A donor with 37 nuclei, in a field

An electron spin 1/2 has H = 40 Sᶻ + Σ A S·I (model values, MHz) with 1 × ⁷⁵As (I = 3/2, A = 12), 12 × ²⁹Si (I = 1/2, A = 10) and 24 × ²⁹Si (I = 1/2, A = 1). Bound the lowest energy E at M = Sᶻ + Σ Iᶻ = −8, 0 and 6.

Bounds are rounded outwards (lower ones down, upper ones up), and the pieces' minima and the coefficients in Hψ/ψ are rounded down. Gains and percentages come from the printed bounds.

A star of bonds has no sign problem, so by Perron–Frobenius each group's total spin K is maximal in the lowest state, K = (3/2, 6, 12). Give each a piece A S·K + βSᶻ − μm, with m = Sᶻ + Kᶻ. These sum to H − μM if Σβ = 40 + 2μ, and then E ≥ μM + the sum of their minima. Their lower Breit–Rabi levels are −A/4 − μm − ½√(A²(K+½)² + 2Aβm + β²), or AK/2 ± β/2 − μm in the stretched states m = ±(K+½). With μ = 0, β = (28, 12, 0) gives E ≥ −25.539 − 40.213 − 6.500 = −72.252 at every M.

Barta's bound is E ≥ min Hψ/ψ for any ψ > 0, with the off-diagonal elements made negative. View a group as 2K qubits with n up, and take ψ = Π zⁿ. To the diagonal energy, flip-flops add −Σ|A|z(2K − n)/2 with the electron up, and −Σ|A|n/(2z) with it down.

M = −8. The basis state Sᶻ = −1/2, Kᶻ = (3/2, 3, −12) gives E ≤ −(40 + 12×3/2 + 10×3 − 1×12)/2 = −38. With μ = −1.2 the minima are:
  A = 12, β = 5, at m = 0: −3 − ½√(24² + 5²) ≥ −15.258
  A = 10, β = 17.6, at m = 5/2: −2.5 + 3 − ½√(65² + 880 + 17.6²) ≥ −36.293
  A = 1, β = 15, at m = −23/2: −0.25 − 13.8 − ½√(12.5² − 345 + 15²) ≥ −17.061
So E ≥ −15.258 − 36.293 − 17.061 + 9.6 = −59.012. With z = (1.1, 0.99, 0.052), Hψ/ψ is at least:
  electron up, Σn = 11: −104.824 + 12.6n₁ + 9.95n₂ + 0.526n₃, least at (0, 0, 11): −99.038
  electron down, Σn = 12: 25 − 11.455n₁ − 10.051n₂ − 10.116n₃, least at (3, 0, 9): −100.409
So E ≥ −100.409 by Barta. Diagonalizing 88 states certifies [−53.3986, −53.3985], with ⟨Kᶻ⟩ ≈ (0.79, 2.91, −11.39).

M = 0. The basis state Sᶻ = −1/2, Kᶻ = (3/2, 6, −7) gives E ≤ −(40 + 12×3/2 + 10×6 − 1×7)/2 = −55.5. With μ = −0.56 the minima are:
  A = 12, β = 12, at m = 1: −3 + 0.56 − ½√(24² + 288 + 12²) ≥ −18.315
  A = 10, β = 8, at m = 11/2: −2.5 + 3.08 − ½√(65² + 880 + 8²) ≥ −35.368
  A = 1, β = 18.88, at m = −13/2: −0.25 − 3.64 − ½√(12.5² − 245.44 + 18.88²) ≥ −12.065
So E ≥ −18.315 − 35.368 − 12.065 = −65.748. With z = (1.3, 1.3, 1.3), Hψ/ψ is at least:
  electron up, Σn = 19: −142 + 13.8n₁ + 11.5n₂ + 1.15n₃, least at (0, 0, 19): −120.15
  electron down, Σn = 20: 25 − 10.616n₁ − 8.847n₂ − 0.885n₃, least at (3, 12, 5): −117.437
So E ≥ −120.15 by Barta. Diagonalizing 104 states certifies [−60.24, −60.23], with ⟨Kᶻ⟩ ≈ (1.35, 5.39, −6.31).

M = 6. The basis state Sᶻ = −1/2, Kᶻ = (3/2, 6, −1) gives E ≤ −(40 + 12×3/2 + 10×6 − 1×1)/2 = −58.5. With μ = −0.4 the minima are:
  A = 12, β = 16.2, at m = 1: −3 + 0.4 − ½√(24² + 388.8 + 16.2²) ≥ −20.116
  A = 10, β = 6, at m = 11/2: −2.5 + 2.2 − ½√(65² + 660 + 6²) ≥ −35.375
  A = 1, β = 17, at m = 1/2: −0.25 + 0.2 − ½√(12.5² + 17 + 17²) ≥ −10.800
So E ≥ −20.116 − 35.375 − 10.800 − 2.4 = −68.691. With z = (1.39, 1.45, 23.5), Hψ/ψ is at least:
  electron up, Σn = 25: −419.02 + 14.34n₁ + 12.25n₂ + 12.25n₃, least at (0, 12, 13): −112.77
  electron down, Σn = 26: 25 − 10.317n₁ − 8.449n₂ − 0.522n₃, least at (3, 12, 11): −113.081
So E ≥ −113.081 by Barta. Diagonalizing 100 states certifies [−63.14, −63.13], with ⟨Kᶻ⟩ ≈ (1.38, 5.52, −0.46).

Each bound's distance from the upper end of E's enclosure, relative to that end's gain below the basis state. The last two bounds optimize a log ψ that is quadratic in the n's:
M | gain | pieces | Barta | quadratic, lower | quadratic, upper
−8 | 15.3985 | 36% | 305% | −53.75 (2.3%) | −53.3953 (0.021%)
0 | 4.73 | 117% | 1267% | −64.31 (86%) | −60.10 (2.7%)
6 | 4.63 | 120% | 1079% | −66.92 (82%) | −63.03 (2.2%)